A lower bound worked in full for CP⁻, (4e, 4o)

The bond length is set to 1.60 Å. H is the Coulomb Hamiltonian of 4 electrons in the 4 natural orbitals of a ¹A₁ CASSCF/cc-pVTZ solution, with 9 inner orbitals (7 a₁, 1 b₁, 1 b₂) kept full.

Orbitals (C2v labels; main atomic weights):
1 (b₁), 2 (b₂): π; P 3p 62%, C 2p 37%
3 (b₁), 4 (b₂): π*; C 2p 60%, P 3p 38%

With E_pq = Σ_σ a†_pσ a_qσ, and leaving out the constant energy of the nuclei and inner orbitals, H = Σ h_pq E_pq + ½ Σ (pq|rs)(E_pq E_rs − δ_qr E_ps). The integrals below, rounded to whole millihartrees (mEh), define this finite model, whose lower bounds say nothing about the continuum. Those not related to them by permutation symmetry are zero.
h₁₁ = −1156, h₂₂ = −1156, h₃₃ = −948, h₄₄ = −948, h₁₃ = 54, h₂₄ = 54
(11|11) = 375, (22|22) = 375, (33|33) = 418, (44|44) = 418, (11|22) = 343, (11|33) = 378, (11|44) = 350, (22|33) = 350, (22|44) = 378, (33|44) = 383
(12|12) = 16, (13|13) = 107, (14|14) = 11, (23|23) = 11, (24|24) = 107, (34|34) = 18
(11|13) = −19, (11|24) = −20, (12|34) = 14, (13|22) = −20, (13|24) = 86, (13|33) = −55, (13|44) = −50, (14|23) = 11, (14|34) = −3, (22|24) = −19, (23|34) = −3, (24|33) = −50, (24|44) = −55

Enclose its lowest singlet energy E by a trial state and a certificate short enough to check.

Energy bounds are rounded outwards (lower ones down, upper ones up), and floors on eigenvalues and the certificate's constant are rounded down. Gaps come from the printed energies.

The determinant Φ with occupations |2200⟩ has E₀ = 2h₁₁ + 2h₂₂ + (11|11) + (22|22) + 4(11|22) − 2(12|12) = −2534. These orthogonal functions have its spin:
E₃₁E₄₂Φ, with squared norm 4 and coupling to Φ 4(13|24) − 2(14|23) = 322
E₃₁²Φ/2, with coupling to Φ (13|13) = 107, lies −2h₁₁ + 2h₃₃ − (11|11) + (33|33) − 4(11|22) + 4(22|33) + 2(12|12) − 2(23|23) = 497 above it
E₄₂²Φ/2, with coupling to Φ (24|24) = 107
E₃₁²E₄₂²Φ/4, with coupling to Φ 0
On Φ and these, H − E₀ has the lower triangle [0; 322, 2776; 107, 316, 497; 107, 316, 0, 497; 0, 322, 107, 107, 1074]. The coefficients 1, −0.08, −0.16, −0.16, 0.05 give E ≤ −2534 − 63.923/1.0793 ≤ −2593.22. Full CI, which is numerically exact, gives E ≤ −2596.236, so the correlation energy E₀ − E is 62.236 mEh.

On 4 electrons, H is a sum over pairs of K = (h + h′)/3 + v, where h and h′ act on the pair's two electrons and v is their repulsion. A singlet has on average 3 singlet and 3 triplet pairs. Each costs at least K's lowest eigenvalue for its spin (the D condition). The normalized pair 11 has 2×(−1156)/3 + 375 = −395.7, and 12 has (−1156 − 1156)/3 + 343 ± 16. Here are K's blocks, as rounded lower triangles, each with a floor on its eigenvalues that was proved by exact elimination.
Singlet 11, 13, 22, 24, 33, 44: [−395.7; −1.4, −216.3; 16.0, 0, −395.7; 0, 25.0, −1.4, −216.3; 107.0, −52.3, 11.0, −4.2, −214.0; 11.0, −4.2, 107.0, −52.3, 18.0, −214.0] ≥ −454.9
Singlet 12, 14, 23, 34: [−411.7; −2.0, −340.3; −2.0, 100.0, −340.3; 97.0, −35.0, −35.0, −231.0] ≥ −455.4
Triplet 12, 14, 23, 34: [−443.7; −2.0, −362.3; 2.0, −72.0, −362.3; 75.0, −29.0, 29.0, −267.0] ≥ −472.0
Triplet 13, 24: [−430.3; 3.0, −430.3] ≥ −433.4
So E ≥ −3×455.4 − 3×472.0 = −2782.2, a gap of 299% of the correlation energy.

Holes give the Q condition. The full shell has the Fock elements F₁₁ = −1156 + 375 + 2×343 − 16 + 2×378 − 107 + 2×350 − 11 = 1227, F₂₂ = −1156 + 375 + 2×343 − 16 + 2×350 − 11 + 2×378 − 107 = 1227, F₃₃ = −948 + 418 + 2×378 − 107 + 2×350 − 11 + 2×383 − 18 = 1556, F₄₄ = −948 + 418 + 2×350 − 11 + 2×378 − 107 + 2×383 − 18 = 1556, F₁₃ = −157 and F₂₄ = −157, and the energy tr(h + F) = 1358. Its 4 holes have −F for h and the same repulsion, and form 3 singlet and 3 triplet pairs.
Singlet 11, 13, 22, 24, 33, 44: [−443.0; 47.1, −442.7; 16.0, 0, −443.0; 0, 25.0, 47.1, −442.7; 107.0, −3.8, 11.0, −4.2, −619.3; 11.0, −4.2, 107.0, −3.8, 18.0, −619.3] ≥ −680.9
Singlet 12, 14, 23, 34: [−459.0; 32.3, −566.7; 32.3, 100.0, −566.7; 97.0, −0.7, −0.7, −636.3] ≥ −680.9
Triplet 12, 14, 23, 34: [−491.0; 32.3, −588.7; −32.3, −72.0, −588.7; 75.0, 5.3, −5.3, −672.3] ≥ −699.8
Triplet 13, 24: [−656.7; 3.0, −656.7] ≥ −659.7
So E ≥ 1358 − 3×680.9 − 3×699.8 = −2784.1, a gap of 302%.

Subtracting squares first does better. Let γ_pq = ⟨E_pq⟩ and Γ_pq,rs = Σ_στ ⟨a†_pσ a†_qτ a_sτ a_rσ⟩ = Γ_qp,sr = Γ_rs,pq in a real state, so that ⟨H⟩ = Σ h_pq γ_pq + ½ Σ (pr|qs) Γ_pq,rs. ‖B‖² is ⟨B†B⟩ summed over any spin components, and P†_pq = a†_p↑a†_q↓ + a†_q↑a†_p↓ (one term if p = q).
s₁ = ‖E₂₄ + 0.81E₁₃ + 0.33E₃₁ + 0.33E₄₂‖² = 0.1089γ₁₁ + 0.1089γ₂₂ + 0.6561γ₃₃ + γ₄₄ + 0.765Γ₁₃,₃₁ + 1.1089Γ₂₄,₄₂ + 0.5346Γ₁₁,₃₃ + 1.1946Γ₁₂,₃₄ + 1.8378Γ₁₄,₃₂ + 0.66Γ₂₂,₄₄
s₂ = ‖P†₁₂ + 0.49P†₁₄ + 0.17P†₃₄ + 0.05P†₂₃‖² = 2.543 − 1.2401γ₁₁ − 1.0025γ₂₂ − 0.0314γ₃₃ − 0.269γ₄₄ − 0.2666γ₁₃ − 0.997γ₂₄ + Γ₁₂,₁₂ + Γ₁₂,₂₁ + 0.2401Γ₁₄,₁₄ + 0.2401Γ₁₄,₄₁ + 0.0025Γ₂₃,₂₃ + 0.0025Γ₂₃,₃₂ + 0.0289Γ₃₄,₃₄ + 0.0289Γ₃₄,₄₃ + 0.98Γ₁₂,₁₄ + 0.1Γ₁₂,₂₃ + 0.1Γ₁₂,₃₂ + 0.34Γ₁₂,₃₄ + 0.98Γ₁₂,₄₁ + 0.34Γ₁₂,₄₃ + 0.049Γ₁₄,₂₃ + 0.049Γ₁₄,₃₂ + 0.1666Γ₁₄,₃₄ + 0.1666Γ₁₄,₄₃ + 0.017Γ₂₃,₃₄ + 0.017Γ₂₃,₄₃
s₃ = ‖P†₁₁ + 0.23P†₃₃ + 0.16P†₂₂ + 0.07P†₄₄‖² = 1.0834 − γ₁₁ − 0.0256γ₂₂ − 0.0529γ₃₃ − 0.0049γ₄₄ + 0.5Γ₁₁,₁₁ + 0.0128Γ₂₂,₂₂ + 0.02645Γ₃₃,₃₃ + 0.00245Γ₄₄,₄₄ + 0.16Γ₁₁,₂₂ + 0.23Γ₁₁,₃₃ + 0.07Γ₁₁,₄₄ + 0.0368Γ₂₂,₃₃ + 0.0112Γ₂₂,₄₄ + 0.0161Γ₃₃,₄₄
s₄ = ‖E₂₃ + 0.97E₁₄ + 0.29E₄₃ − 0.21E₁₂‖² = 0.0441γ₂₂ + 1.0841γ₃₃ + 0.9409γ₄₄ − 0.4074γ₂₄ + 0.0441Γ₁₂,₂₁ + 0.9409Γ₁₄,₄₁ + Γ₂₃,₃₂ + 0.0841Γ₃₄,₄₃ − 0.4074Γ₁₂,₄₁ − 0.42Γ₁₃,₂₂ − 0.1218Γ₁₃,₂₄ + 1.94Γ₁₃,₄₂ + 0.5626Γ₁₃,₄₄ + 0.58Γ₂₃,₃₄
s₅ = ‖E₁₃ − 0.38E₄₄ + 0.21E₃₁ + 0.17E₄₂‖² = 0.0441γ₁₁ + 0.0289γ₂₂ + γ₃₃ + 0.1444γ₄₄ − 0.1292γ₂₄ + 1.0441Γ₁₃,₃₁ + 0.0289Γ₂₄,₄₂ + 0.1444Γ₄₄,₄₄ + 0.42Γ₁₁,₃₃ + 0.34Γ₁₂,₃₄ + 0.0714Γ₁₄,₃₂ − 0.9196Γ₁₄,₃₄ − 0.1292Γ₂₄,₄₄
s₆ = ‖P†₂₂ + 0.28P†₂₄ + 0.17P†₄₄‖² = 1.1857 − 1.0784γ₂₂ − 0.1073γ₄₄ − 0.6552γ₂₄ + 0.5Γ₂₂,₂₂ + 0.0784Γ₂₄,₂₄ + 0.0784Γ₂₄,₄₂ + 0.01445Γ₄₄,₄₄ + 0.56Γ₂₂,₂₄ + 0.17Γ₂₂,₄₄ + 0.0952Γ₂₄,₄₄
s₇ = ‖E₁₄ − 0.96E₂₃ − 0.67E₁₂ − 0.53E₄₃‖² = 0.4489γ₂₂ + 1.2025γ₃₃ + γ₄₄ − 1.34γ₂₄ + 0.4489Γ₁₂,₂₁ + Γ₁₄,₄₁ + 0.9216Γ₂₃,₃₂ + 0.2809Γ₃₄,₄₃ − 1.34Γ₁₂,₄₁ + 1.2864Γ₁₃,₂₂ + 0.7102Γ₁₃,₂₄ − 1.92Γ₁₃,₄₂ − 1.06Γ₁₃,₄₄ + 1.0176Γ₂₃,₃₄
s₈ = ‖E₂₄ + 0.19E₄₂ + 0.18E₃₁ + 0.07E₁₁‖² = 0.0373γ₁₁ + 0.0361γ₂₂ + γ₄₄ + 0.0049Γ₁₁,₁₁ + 0.0324Γ₁₃,₃₁ + 1.0361Γ₂₄,₄₂ + 0.0252Γ₁₁,₁₃ + 0.1666Γ₁₂,₁₄ + 0.36Γ₁₂,₃₄ + 0.0684Γ₁₄,₃₂ + 0.38Γ₂₂,₄₄
s₉ = ‖P†₁₄ − 0.67P†₂₃ − 0.43P†₁₂ − 0.12P†₃₄‖² = 3.2964 − 1.1849γ₁₁ − 0.6338γ₂₂ − 0.4633γ₃₃ − 1.0144γ₄₄ − 0.3362γ₁₃ + 0.6992γ₂₄ + 0.1849Γ₁₂,₁₂ + 0.1849Γ₁₂,₂₁ + Γ₁₄,₁₄ + Γ₁₄,₄₁ + 0.4489Γ₂₃,₂₃ + 0.4489Γ₂₃,₃₂ + 0.0144Γ₃₄,₃₄ + 0.0144Γ₃₄,₄₃ − 0.86Γ₁₂,₁₄ + 0.5762Γ₁₂,₂₃ + 0.5762Γ₁₂,₃₂ + 0.1032Γ₁₂,₃₄ − 0.86Γ₁₂,₄₁ + 0.1032Γ₁₂,₄₃ − 1.34Γ₁₄,₂₃ − 1.34Γ₁₄,₃₂ − 0.24Γ₁₄,₃₄ − 0.24Γ₁₄,₄₃ + 0.1608Γ₂₃,₃₄ + 0.1608Γ₂₃,₄₃

In ⟨H⟩ − 100s₁ − 31s₂ − 91.3s₃ − 25.1s₄ − 53s₅ − 74.2s₆ − 12s₇ − 35s₈ − 2s₉, these coefficients change:
constant: −2.543×31 − 1.0834×91.3 − 1.1857×74.2 − 3.2964×2 ≥ −272.32
γ₁₁: −1156 − 0.1089×100 + 1.2401×31 + 91.3 − 0.0441×53 − 0.0373×35 + 1.1849×2 ≈ −1038.42
γ₂₂: −1156 − 0.1089×100 + 1.0025×31 + 0.0256×91.3 − 0.0441×25.1 − 0.0289×53 + 1.0784×74.2 − 0.4489×12 − 0.0361×35 + 0.6338×2 ≈ −1061.48
γ₃₃: −948 − 0.6561×100 + 0.0314×31 + 0.0529×91.3 − 1.0841×25.1 − 53 − 1.2025×12 + 0.4633×2 ≈ −1101.52
γ₄₄: −948 − 100 + 0.269×31 + 0.0049×91.3 − 0.9409×25.1 − 0.1444×53 + 0.1073×74.2 − 12 − 35 + 1.0144×2 ≈ −1107.49
γ₁₃: 108 + 0.2666×31 + 0.3362×2 ≈ 116.94
γ₂₄: 108 + 0.997×31 + 0.4074×25.1 + 0.1292×53 + 0.6552×74.2 + 1.34×12 − 0.6992×2 ≈ 219.28
Γ₁₁,₁₁: 187.5 − 0.5×91.3 − 0.0049×35 ≈ 141.68
Γ₁₂,₁₂: 343 − 31 − 0.1849×2 ≈ 311.63
Γ₁₂,₂₁: 16 − 31 − 0.0441×25.1 − 0.4489×12 − 0.1849×2 ≈ −21.86
Γ₁₃,₃₁: 107 − 0.765×100 − 1.0441×53 − 0.0324×35 ≈ −25.97
Γ₁₄,₁₄: 350 − 0.2401×31 − 2 ≈ 340.56
Γ₁₄,₄₁: 11 − 0.2401×31 − 0.9409×25.1 − 12 − 2 ≈ −34.06
Γ₂₂,₂₂: 187.5 − 0.0128×91.3 − 0.5×74.2 ≈ 149.23
Γ₂₃,₂₃: 350 − 0.0025×31 − 0.4489×2 ≈ 349.02
Γ₂₃,₃₂: 11 − 0.0025×31 − 25.1 − 0.9216×12 − 0.4489×2 ≈ −26.13
Γ₂₄,₂₄: 378 − 0.0784×74.2 ≈ 372.18
Γ₂₄,₄₂: 107 − 1.1089×100 − 0.0289×53 − 0.0784×74.2 − 1.0361×35 ≈ −47.5
Γ₃₃,₃₃: 209 − 0.02645×91.3 ≈ 206.59
Γ₃₄,₃₄: 383 − 0.0289×31 − 0.0144×2 ≈ 382.08
Γ₃₄,₄₃: 18 − 0.0289×31 − 0.0841×25.1 − 0.2809×12 − 0.0144×2 ≈ 11.59
Γ₄₄,₄₄: 209 − 0.00245×91.3 − 0.1444×53 − 0.01445×74.2 ≈ 200.05
Γ₁₁,₁₃: −38 − 0.0252×35 ≈ −38.88
Γ₁₁,₂₂: 16 − 0.16×91.3 ≈ 1.39
Γ₁₁,₃₃: 107 − 0.5346×100 − 0.23×91.3 − 0.42×53 ≈ 10.28
Γ₁₁,₄₄: 11 − 0.07×91.3 ≈ 4.61
Γ₁₂,₁₄: −40 − 0.98×31 − 0.1666×35 + 0.86×2 ≈ −74.49
Γ₁₂,₂₃: −0.1×31 − 0.5762×2 ≈ −4.25
Γ₁₂,₃₂: −40 − 0.1×31 − 0.5762×2 ≈ −44.25
Γ₁₂,₃₄: 172 − 1.1946×100 − 0.34×31 − 0.34×53 − 0.36×35 − 0.1032×2 ≈ 11.17
Γ₁₂,₄₁: −0.98×31 + 0.4074×25.1 + 1.34×12 + 0.86×2 ≈ −2.35
Γ₁₂,₄₃: 22 − 0.34×31 − 0.1032×2 ≈ 11.25
Γ₁₃,₂₂: 0.42×25.1 − 1.2864×12 ≈ −4.89
Γ₁₃,₂₄: 28 + 0.1218×25.1 − 0.7102×12 ≈ 22.53
Γ₁₃,₄₂: 22 − 1.94×25.1 + 1.92×12 ≈ −3.65
Γ₁₃,₄₄: −6 − 0.5626×25.1 + 1.06×12 ≈ −7.4
Γ₁₄,₂₃: 28 − 0.049×31 + 1.34×2 ≈ 29.16
Γ₁₄,₃₂: 172 − 1.8378×100 − 0.049×31 − 0.0714×53 − 0.0684×35 + 1.34×2 ≈ −16.8
Γ₁₄,₃₄: −100 − 0.1666×31 + 0.9196×53 + 0.24×2 ≈ −55.95
Γ₁₄,₄₃: −6 − 0.1666×31 + 0.24×2 ≈ −10.68
Γ₂₂,₂₄: −38 − 0.56×74.2 ≈ −79.55
Γ₂₂,₃₃: 11 − 0.0368×91.3 ≈ 7.64
Γ₂₂,₄₄: 107 − 0.66×100 − 0.0112×91.3 − 0.17×74.2 − 0.38×35 ≈ 14.06
Γ₂₃,₃₄: −6 − 0.017×31 − 0.58×25.1 − 1.0176×12 − 0.1608×2 ≈ −33.62
Γ₂₃,₄₃: −100 − 0.017×31 − 0.1608×2 ≈ −100.85
Γ₂₄,₄₄: −110 + 0.1292×53 − 0.0952×74.2 ≈ −110.22
Γ₃₃,₄₄: 18 − 0.0161×91.3 ≈ 16.53
Sharing each, unrounded, among its equal moments gives new integrals, and a new K.
Singlet 11, 13, 22, 24, 33, 44: [−408.92; 0.07, −361.28; 1.39, −3.46, −409.19; 0, 9.44, −4.57, −398.31; 10.28, −50.22, 7.64, −4.24, −321.18; 4.61, −5.23, 14.06, −26.25, 16.53, −338.23] ≥ −412.23
Singlet 12, 14, 23, 34: [−410.20; −1.88, −408.81; −4.76, 6.18, −398.11; 11.21, −13.83, −30.69, −342.67] ≥ −412.23
Triplet 12, 14, 23, 34: [−366.47; 0.48, −340.69; 0.51, 22.98, −345.84; −0.04, −3.14, −2.93, −365.86] ≥ −366.53
Triplet 13, 24: [−309.34; 13.09, −303.31] ≥ −319.77
So E ≥ −272.32 − 3×412.23 − 3×366.53 = −2608.60, a gap of 20%, and with the short trial state −2608.60 ≤ E ≤ −2593.22.

What each square buys, with the weights optimized afresh each time:
square | E ≥ with those up to it | E ≥ with all but it
s₁ | −2645.2 | −2750.2
s₂ | −2643.9 | −2639.3
s₃ | −2636.8 | −2633.9
s₄ | −2630.1 | −2627.0
s₅ | −2625.9 | −2627.8
s₆ | −2619.0 | −2622.3
s₇ | −2614.9 | −2615.5
s₈ | −2608.2 | −2614.2
s₉ | −2607.8 | −2608.2

A semidefinite program over all squares of aa, a†a† and a†a (DQG) certifies −2598.94 (a gap of 4.3%, in 0.02 s). Adding T1 and T2′, the sums of two squares of cubic operators whose three-electron terms cancel, gives −2597.130 (a gap of 1.4%, in 0.04 s).